From D towards DQG, one inequality at a time: 1,4-dioxin (C₄H₄O₂), (8e, 8o)

The model geometry is planar D2h, with these bond lengths in Å: C1–C2, C3–C4 1.32; C1–O2, C2–O1, C3–O1, C4–O2 1.39; C1–H1, C2–H2, C3–H3, C4–H4 1.08. Angles: C3–O1–C2 112°, H2–C2–O1 112°. H is the Coulomb Hamiltonian of 8 electrons in the 8 natural orbitals of a ¹Ag CASSCF/def2-SVP solution, with 18 inner orbitals (5 ag, 1 b₂g, 3 b₃g, 5 b₁u, 3 b₂u, 1 b₃u) kept full. This finite model is defined by its integrals in double precision, and its lower bounds say nothing about the continuum.

Orbitals (D2h labels; main atomic weights):
1 (ag): σ(C–C); C 2p 69%, C 2s 26%
2 (b₂u): σ(C–C); C 2p 68%, C 2s 30%
3 (b₁g): π(C–C); C 2p 100%
4 (b₃u): mixed π; C 2p 94%
5 (au): π*(C–C); C 2p 100%
6 (b₂g): π*(C–C, C–O); C 2p 88%, O 2p 10%
7 (b₃g): σ*(C–C); C 2s 55%, C 2p 42%
8 (b₁u): σ*(C–C); C 2s 52%, C 2p 42%

The determinant Φ with occupations |22220000⟩ lies at −303.2078 hartree. E is H's lowest singlet eigenvalue, in millihartree (mEh) from there, and −E will be called the correlation energy. Starting from the D lower bound, how much does each short violated inequality of type Q or G buy?

Energy bounds are rounded outwards (lower ones down, upper ones up). The gaps and percentages that follow come from the printed numbers.

⟨H⟩ is linear in the one- and two-electron density matrices (the moments), so its minimum under conditions that every state obeys is a lower bound, here certified in interval arithmetic. The minimizing moments are called the optimum. With annihilators a, occupations n = a†a and their total N, ⟨B†B⟩ ≥ 0 for any linear combination B of monomials aa (D), a†a† (Q) or a†a (G). The moments are spin-invariant, and obey the sum rules ⟨X(N − 8)⟩ = ⟨XS_z⟩ = 0 for X = 1 or a†a.

Full CI (252 ¹Ag functions) gives a state Ψ with the leading weights |22220000⟩ 0.919, |22111100⟩ 0.027, |22022000⟩ 0.0090, |22202000⟩ 0.0078, |22200200⟩ 0.0061, |22020200⟩ 0.0047 and occupations 1.984, 1.984, 1.933, 1.933, 0.074, 0.060, 0.017, 0.016. Ψ proves E ≤ −109.92 and is numerically exact, so a lower bound's gap to that is its own slack. D gives E ≥ −6547.2, a gap of 5856% of the correlation energy, and DQG gives E ≥ −113.79 (3.5%, in 0.1 s). Each step below finds a few monomials that expose a violation in the last optimum, imposes the condition on all their combinations (a small block of its matrix), and minimizes again. Progress is given as a share of the way from D to DQG. Moments are uncertified, and those of the D optimum include the occupations 3.997, 3.997, 0.001, 0.001, 0.000, 0.000, 0.002, 0.002.

Step 1. The optimum violates G on orbitals 1, 2 [σ(C–C)]. Take B₁ = a†₁↑a₂↓ and B₂ = a†₂↑a₁↓.
rounded mean of | Ψ | D
B₁†B₁ = (1−n₁↑)n₂↓ = n₂↓ − n₁↑n₂↓ | 0.006 | −0.999
B₂†B₂ = n₁↓(1−n₂↑) = n₁↓ − n₁↓n₂↑ | 0.006 | −0.999
B₁†B₂ = a†₂↓a₁↑a†₂↑a₁↓ = −a†₂↑a†₂↓a₁↓a₁↑ | −0.002 | 4.996
The last column's −0.999 for B₁ is already impossible, and the cross term makes it worse. For B = B₁ − B₂, ⟨B†B⟩ = −0.999 − 0.999 − 2×4.996 = −11.990, against 0.016 in Ψ. Then E ≥ −4357.5, up by 2189.7, and 34% of the way.

Step 2. The optimum violates G on orbitals 1, 2 [σ(C–C)], 3 [π(C–C)] and 4 [mixed π]. Take B₁ = a†₁↑a₄↓ and B₂ = a†₂↑a₃↓.
rounded mean of | Ψ | after step 1
B₁†B₁ = (1−n₁↑)n₄↓ = n₄↓ − n₁↑n₄↓ | 0.006 | −0.421
B₂†B₂ = (1−n₂↑)n₃↓ = n₃↓ − n₂↑n₃↓ | 0.006 | −0.432
B₁†B₂ = a†₄↓a₁↑a†₂↑a₃↓ = −a†₂↑a†₄↓a₃↓a₁↑ | −0.002 | 2.138
The last column's −0.432 for B₂ is already impossible, and the cross term makes it worse. For B = B₁ − B₂, ⟨B†B⟩ = −0.421 − 0.432 − 2×2.138 = −5.129, against 0.016 in Ψ. Then E ≥ −3433.3, up by 924.2, and 48% of the way.

Step 3. The optimum violates Q on orbitals 1, 2 [σ(C–C)]. Take B₁ = a†₁↑a†₂↓ and B₂ = a†₁↓a†₂↑.
rounded mean of | Ψ | after step 2
B₁†B₁ = (1−n₁↑)(1−n₂↓) = 1 − n₁↑ − n₂↓ + n₁↑n₂↓ | 0.002 | −0.480
B₂†B₂ = (1−n₁↓)(1−n₂↑) = 1 − n₁↓ − n₂↑ + n₁↓n₂↑ | 0.002 | −0.480
B₁†B₂ = a₂↓a₁↑a†₁↓a†₂↑ = a†₁↓a†₂↑a₂↓a₁↑ | −0.002 | 1.480
The last column's −0.480 for B₁ is already impossible, and the cross term makes it worse. For B = B₁ − B₂, ⟨B†B⟩ = −0.480 − 0.480 − 2×1.480 = −3.920, against 0.008 in Ψ. Then E ≥ −2674.0, up by 759.3, and 60% of the way.

Step 4. The optimum violates G on orbitals 1, 2 [σ(C–C)], 5 [π*(C–C)] and 6 [π*(C–C, C–O)]. Take B₁ = a†₁↑a₅↓ and B₂ = a†₂↑a₆↓.
rounded mean of | Ψ | after step 3
B₁†B₁ = (1−n₁↑)n₅↓ = n₅↓ − n₁↑n₅↓ | 0.002 | −0.291
B₂†B₂ = (1−n₂↑)n₆↓ = n₆↓ − n₂↑n₆↓ | 0.002 | −0.294
B₁†B₂ = a†₅↓a₁↑a†₂↑a₆↓ = −a†₂↑a†₅↓a₆↓a₁↑ | 0.002 | 1.722
The last column's −0.294 for B₂ is already impossible, and the cross term makes it worse. For B = B₁ − B₂, ⟨B†B⟩ = −0.291 − 0.294 − 2×1.722 = −4.029, against 0.000 in Ψ. Then E ≥ −2576.1, up by 97.9, and 62% of the way.

Step 5. The optimum violates G on orbitals 3 [π(C–C)] and 4 [mixed π]. Take B₁ = a†₄↑a₃↓ and B₂ = a†₃↑a₄↓.
rounded mean of | Ψ | after step 4
B₁†B₁ = n₃↓(1−n₄↑) = n₃↓ − n₃↓n₄↑ | 0.019 | −0.173
B₂†B₂ = (1−n₃↑)n₄↓ = n₄↓ − n₃↑n₄↓ | 0.019 | −0.199
B₁†B₂ = a†₃↓a₄↑a†₃↑a₄↓ = −a†₃↑a†₃↓a₄↓a₄↑ | −0.014 | 2.745
The last column's −0.199 for B₂ is already impossible, and the cross term makes it worse. For B = B₁ − B₂, ⟨B†B⟩ = −0.173 − 0.199 − 2×2.745 = −5.862, against 0.066 in Ψ. Then E ≥ −2243.8, up by 332.3, and 67% of the way.

Step 6. The optimum violates G on orbitals 1 [σ(C–C)] and 4 [mixed π]. Take B₁ = a†₄↑a₁↓ and B₂ = a†₁↑a₄↓.
rounded mean of | Ψ | after step 5
B₁†B₁ = n₁↓(1−n₄↑) = n₁↓ − n₁↓n₄↑ | 0.032 | 0.047
B₂†B₂ = (1−n₁↑)n₄↓ = n₄↓ − n₁↑n₄↓ | 0.006 | 0.000
B₁†B₂ = a†₁↓a₄↑a†₁↑a₄↓ = −a†₁↑a†₁↓a₄↓a₄↑ | −0.001 | 2.138
In the last column B₂ has a mean square of about zero, which by Cauchy–Schwarz leaves no room for such a cross term. For B = B₁ − B₂, ⟨B†B⟩ = 0.047 + 0.000 − 2×2.138 = −4.229, against 0.040 in Ψ. Then E ≥ −2214.6, up by 29.2, and 67% of the way.

Step 7. The optimum violates G on orbitals 1, 2 [σ(C–C)], 3 [π(C–C)] and 4 [mixed π]. Take B₁ = a†₃↑a₄↑ and B₂ = a†₁↑a₂↑.
rounded mean of | Ψ | after step 6
B₁†B₁ = (1−n₃↑)n₄↑ = n₄↑ − n₃↑n₄↑ | 0.032 | 0.008
B₂†B₂ = (1−n₁↑)n₂↑ = n₂↑ − n₁↑n₂↑ | 0.008 | −0.010
B₁†B₂ = a†₄↑a₃↑a†₁↑a₂↑ = a†₁↑a†₄↑a₃↑a₂↑ | 0.000 | −1.886
The last column's −0.010 for B₂ is already impossible, and the cross term makes it worse. For B = B₁ + B₂, ⟨B†B⟩ = 0.008 − 0.010 − 2×1.886 = −3.774, against 0.040 in Ψ. Then E ≥ −2145.2, up by 69.4, and 68% of the way.

Step 8. The optimum violates G on orbitals 1, 2 [σ(C–C)], 3 [π(C–C)] and 4 [mixed π]. Take B₁ = a†₄↑a₃↑ and B₂ = a†₁↑a₂↑.
rounded mean of | Ψ | after step 7
B₁†B₁ = n₃↑(1−n₄↑) = n₃↑ − n₃↑n₄↑ | 0.032 | 0.013
B₂†B₂ = (1−n₁↑)n₂↑ = n₂↑ − n₁↑n₂↑ | 0.008 | 0.001
B₁†B₂ = a†₃↑a₄↑a†₁↑a₂↑ = a†₁↑a†₃↑a₄↑a₂↑ | 0.000 | −1.838
In the last column the cross term's size exceeds the Cauchy–Schwarz limit √(0.013×0.001) = 0.004. For B = B₁ + B₂, ⟨B†B⟩ = 0.013 + 0.001 − 2×1.838 = −3.662, against 0.040 in Ψ. Then E ≥ −2044.2, up by 101.0, and 70% of the way.

Step 9. The optimum violates G on orbitals 3 [π(C–C)] and 5 [π*(C–C)]. For B = a†₃↑a₅↑, B†B = (1−n₃↑)n₅↑ = n₅↑ − n₃↑n₅↑ has the mean 0.020 in Ψ, but −0.798 in that optimum. Then E ≥ −1940.2, up by 104.0, and 72% of the way.

Step 10. The optimum violates G on orbitals 3 [π(C–C)], 4 [mixed π], 5 [π*(C–C)] and 6 [π*(C–C, C–O)]. Take B₁ = a†₃↑a₅↑ and B₂ = a†₄↓a₆↓.
rounded mean of | Ψ | after step 9
B₁†B₁ = (1−n₃↑)n₅↑ = n₅↑ − n₃↑n₅↑ | 0.020 | 0.000
B₂†B₂ = (1−n₄↓)n₆↓ = n₆↓ − n₄↓n₆↓ | 0.017 | −0.068
B₁†B₂ = a†₅↑a₃↑a†₄↓a₆↓ = −a†₄↓a†₅↑a₆↓a₃↑ | 0.003 | −0.775
The last column's −0.068 for B₂ is already impossible, and the cross term makes it worse. For B = B₁ + B₂, ⟨B†B⟩ = 0.000 − 0.068 − 2×0.775 = −1.618, against 0.043 in Ψ. Then E ≥ −1880.3, up by 59.9, and 73% of the way.

Some later steps, taken in the same way:
step | type | the block's lowest eigenvalue | E ≥ | of the way | gap over −E
15 | G | −0.86 | −1732.1 | 75% | 1476%
20 | G | −0.52 | −1696.0 | 75% | 1443%
30 | G | −0.46 | −1387.7 | 80% | 1162%
40 | G | −0.39 | −1233.0 | 83% | 1022%

At step 10, withdrawing the block of step 1, 2, 3, 4, 5, 6, 7, 8, 9 or 10 would cost 751.7, 520.7, 688.4, 702.2, 77.1, under 0.1, 333.7, 264.9, under 0.1 or 59.9 mEh. After step 40, the whole matrices still have an eigenvalue of −0.17 in Q and −2.7 in G.